A ±J spin glass on the two-leg ladder, repeating every 24 sites

The infinite two-leg ladder consists of the integer points (x, y) with y = 0 or 1, with metric R² = x² + y². Spins σ = ±1 have H = −Σ J σσ′, with bonds on the pairs at R² = 1. The couplings have period (12,0). A cell's sites are a (0,0), b (1,0), c (2,0), d (3,0), e (4,0), f (5,0), g (6,0), h (7,0), i (8,0), j (9,0), k (10,0), l (11,0), m (0,1), n (1,1), o (2,1), p (3,1), q (4,1), r (5,1), s (6,1), t (7,1), u (8,1), v (9,1), w (10,1), x (11,1). Two letters name a bond, which may cross into the next cell. Unless listed, J = 1.

Sample 1: J = −1 on ab, bc, bn, eq, kw, st.
Sample 2: J = −1 on ab, al, de, ef, fg, fr, hi, ht, jk, jv, kw, lx, mx, op, qr, wx.
Sample 3: J = −1 on al, bn, dp, gh, gs, ht, kw, mx, op, uv.
Sample 4: J = −1 on bn, de, dp, ef, hi, ht, lx, mx, op, qr, vw.

Bound each sample's ground-state energy per cell, E₀, over all configurations of the infinite lattice.

Per cell, E = −S + 2W, where S is the sum of the strengths |J|, and W is that sum over the broken (positive) terms. A loop with a negative product of J is frustrated: it must break a bond. If such loops are weighted so that those through each term add to at most its strength, their total weight is at most W. Those tried here repeat no letter, and loops must close in the infinite lattice.

Sample 1 has S = 36. Its shortest candidates have 4 terms (deqp, efrq, ghts, jkwv, klxw), and the best weights give W ≥ 3.
The certificate puts weight 1 on deqp, ghts, jkwv. So E₀ ≥ −36 + 2·3 = −30.
Setting σ = +1 only on b breaks eq, kw, st, so W = 3 and E₀ = −30. A ground state can break terms with spare strength only at zero density, and here these are ab, al, am, bc, bn, cd, co, ef, fg, fr, hi, ij, iu, kl, lx, mn, mx, no, op, qr, rs, tu, uv, wx.

Sample 2 has S = 36. Its shortest candidates have 4 terms (abnm, alxm, cdpo, deqp, efrq, ghts, ijvu, jkwv, klxw), and the best weights give W ≥ 6.
The certificate puts weight 1 on abnm, cdpo, efrq, ghts, ijvu, klxw. So E₀ ≥ −36 + 2·6 = −24.
Setting σ = +1 only on a, e, g, h, k, p, q, r, s, x breaks am, dp, jv, kl, qr, st, so W = 6 and E₀ = −24. Strength is spare on al, bc, de, fg, hi, jk, mx, no, pq, rs, tu, vw.

Sample 3 has S = 36. Its shortest candidates have 4 terms (abnm, bcon, deqp, fgsr, ghts, hiut, ijvu, jkwv, klxw), and the best weights give W ≥ 5.
The certificate puts weight 1 on abnm, deqp, ghts, ijvu, klxw. So E₀ ≥ −36 + 2·5 = −26.
Setting σ = +1 only on h, i, j, k, l, p, v, w, x breaks bn, gs, iu, kw, pq, so W = 5 and E₀ = −26. Strength is spare on al, bc, cd, co, ef, fg, fr, hi, jk, mx, no, op, qr, rs, tu, vw.

Sample 4 has S = 36. Its shortest candidates have 4 terms (abnm, bcon, ghts, jkwv, klxw), and the best weights give W ≥ 3.
The certificate puts weight 1 on abnm, ghts, jkwv. So E₀ ≥ −36 + 2·3 = −30.
Setting σ = −1 only on e, h, p, q, w, x breaks bn, gh, kw, so W = 3 and E₀ = −30. Strength is spare on al, bc, cd, co, de, dp, ef, eq, fg, fr, hi, ij, iu, kl, lx, mx, no, op, pq, qr, rs, tu, uv, wx.

All this took 0.4 s.